Relaxation rate of a kinetically constrained spin chain

In equilibrium the sites of an infinite chain independently hold 0 or 1, with probabilities 2/3 and 1/3. Site i is redrawn at rate 1 in the surroundings 0·11, 1·10, 1·11 and at rate 2 in the surroundings 1·00, 1·01 (the dot is site i), and is frozen otherwise. Bound the generator's gap Δ.

All bounds are rounded outwards (lower ones down, upper ones up). The percentage width comes from the printed bounds.

Minus the generator is H = Σhᵢ, where hᵢ = g(1 − average over site i), and the rate g depends on the context, which is written with a dot for that site. A site with 11 on its right is always mobile, so that string can spread to free any site, and only constants are invariant.

On 2 free sites (in parentheses) between fixed ones, the nonzero blocks of H are
0(00,01,10,11)11: [[1,−1,0,0], [−2,3,0,−1], [0,0,1,−1], [0,−2,−2,4]]/3, characteristic polynomial x(x − 1)(3x² − 6x + 1), eigenvalues 0, (3 − √6)/3, 1, (3 + √6)/3
0(01,10,11)10: [[1,0,−1], [0,1,−1], [−2,−2,4]]/3, eigenvalues 0, 1/3, 5/3
0(10,11)00 (and 1 more with this spectrum): [[2,−2], [−4,4]]/3, eigenvalues 0, 2
1(00,01,10,11)00 (and 1 more with this spectrum): [[2,0,−2,0], [0,1,0,−1], [−4,0,6,−2], [0,−2,−4,6]]/3, characteristic polynomial x(9x³ − 45x² + 56x − 12), eigenvalues 0, 0.270, 1.56, 3.17
1(00,01,10,11)10: [[2,0,−2,0], [0,1,0,−1], [−4,0,5,−1], [0,−2,−2,4]]/3, characteristic polynomial x(9x³ − 36x² + 37x − 6), eigenvalues 0, 0.199, 1.39, 2.41
1(00,01,10,11)11: [[3,−1,−2,0], [−2,3,0,−1], [−4,0,5,−1], [0,−2,−2,4]]/3, characteristic polynomial x(x − 1)(3x² − 12x + 11), eigenvalues 0, 1, (6 − √3)/3, (6 + √3)/3

On 3 free sites, the slowest blocks of H are
0(000,001,010,011,100,101,110,111)11: [[1,−1,0,0,0,0,0,0], [−2,3,0,−1,0,0,0,0], [0,0,1,−1,0,0,0,0], [0,−2,−2,5,0,0,0,−1], [0,0,0,0,3,−1,−2,0], [0,0,0,0,−2,3,0,−1], [0,0,0,0,−4,0,5,−1], [0,0,0,−2,0,−2,−2,6]]/3, characteristic polynomial x(x − 1)(81x⁶ − 648x⁵ + 1917x⁴ − 2556x³ + 1463x² − 260x + 11), eigenvalues 0, 0.0613, 0.201, 1, 1.10, …
0(001,010,011,100,101,110,111)10: [[1,0,−1,0,0,0,0], [0,1,−1,0,0,0,0], [−2,−2,5,0,0,0,−1], [0,0,0,2,0,−2,0], [0,0,0,0,1,0,−1], [0,0,0,−4,0,5,−1], [0,0,−2,0,−2,−2,6]]/3, characteristic polynomial x(3x − 1)(243x⁵ − 1620x⁴ + 3672x³ − 3150x² + 717x − 38), eigenvalues 0, 0.0765, 0.233, 1/3, 1.54, …

Upper bounds. A test function Σₓe^(ikx)uₓ gives Δ ≤ f/S, its Dirichlet form over its variance, per site. Below, [w] is 1 where the string w occurs and 0 elsewhere. For u = [000000] at k = 0, f sums probability × rate × |change|² over one direction of each move that contributes: 00000(1→0)11 32/6561 × 2/3 × 1; 1(1→0)00000 32/2187 × 4/3 × 1. S is the Fourier sum of the covariances at all distances, and both come from unrounded values. The best few distinct bounds from each length of string, with k the best multiple of π/2 or π/3 for each u:
u | mean | covariance at distance 0, 1, … | k | S | f | Δ ≤
[0] | 2/3 | 2/9 | 0 | 2/9 | 34/243 | 17/27
[00] | 4/9 | 20/81, 8/81 | 0 | 4/9 | 28/243 | 7/27
[01] | 2/9 | 14/81, −4/81 | 0 | 2/27 | 2/81 | 1/3
[000] | 8/27 | 152/729, 80/729, 32/729 | 0 | 376/729 | 56/729 | 7/47
[001] | 4/27 | 92/729, −16/729, −16/729 | π/2 | 124/729 | 44/729 | 11/31
[0000] | 16/81 | 1040/6561, 608/6561, 320/6561, 128/6561 | 0 | 3152/6561 | 112/2187 | 21/197
[00000] | 32/243 | 0.114, 0.0704, 0.0412, 0.0217, … | 0 | 7840/19683 | 224/6561 | 3/35
[000000] | 64/729 | 0.0801, 0.0508, 0.0313, 0.0183, … | 0 | 0.3079 | 448/19683 | 0.0740
Optimizing u on 2, 3, 7, 9 sites (2, 4, 64, 256 parameters, 0.3 s) gives Δ ≤ 0.161, 0.0981, 0.0336, 0.0271 at k = 0.

Lower bounds. Let εₘ be the least nonzero level of m consecutive terms with the worst fixed boundary. Terms more than 2 apart commute, so their products are ≥ 0, and ‖h‖ ≤ 2. Squaring the block and adding its translates, as Knabe did, then gives Δ ≥ (mεₘ − 2² × 2)/(m − 2), which no length below makes positive. More flexibly, a semidefinite program makes Σᵢⱼhᵢhⱼ/(m − |i − j|) − γΣhᵢ/m + Y⊗1 − 1⊗Y ≥ 0 on the block, where Y acts on the excited states of m − 1 terms, within each class of strings that they connect. Over all translates Y cancels and only distant products are missing, so H² ≥ γH and Δ ≥ γ.
m | largest matrix | εₘ ≥ | that boundary | unknowns in Y | γ | seconds
3 | 8 | 0.0612 | 0…11 | 35 | fails (≈ −0.54) | 0.03
4 | 16 | 0.0328 | 0…11 | 191 | fails (≈ −0.042) | 0.05
5 | 32 | 0.0214 | 0…11 | 887 | fails (≈ −0.00053) | 0.3
6 | 64 | 0.0156 | 0…11 | 3815 | 0.00302 | 9.9
7 | 128 | 0.0123 | 0…11 | – | not run | 0.06
8 | 256 | 0.0102 | 0…11 | – | not run | 0.3

What mattered at m = 6. Each version of that inequality is limited by a worst block state (uncertified), whose products at distance 0, 1, … add up to about the best γ, in units of its energy. With Y = 0 it has 38, 21, 29, 9, 2, 1% of its energy on successive terms (averaged over degenerate states), whereas Y forces equal shares.
version | % of its energy in the leading contexts | products by distance | γ
Y = 0 | 0·11: 60, 1·00: 27, 1·01: 7, 1·10: 4, the rest: 2 | 1.339, −0.514, −1.260, 0.007, 0.001, ≈0 | none
no products beyond distance 2 | 1·00: 56, 0·11: 35, 1·10: 6, 1·01: 2, the rest: 1 | 1.570, −0.851, −0.926 | none
full | 0·11: 84, 1·00: 7, 1·10: 4, 1·01: 3, the rest: 2 | 1.1023, −0.5262, −0.6283, 0.0526, 0.0027, 0.0001 | 0.00302

So 0.00302 ≤ Δ ≤ 0.0271, a width of 89% of the upper bound.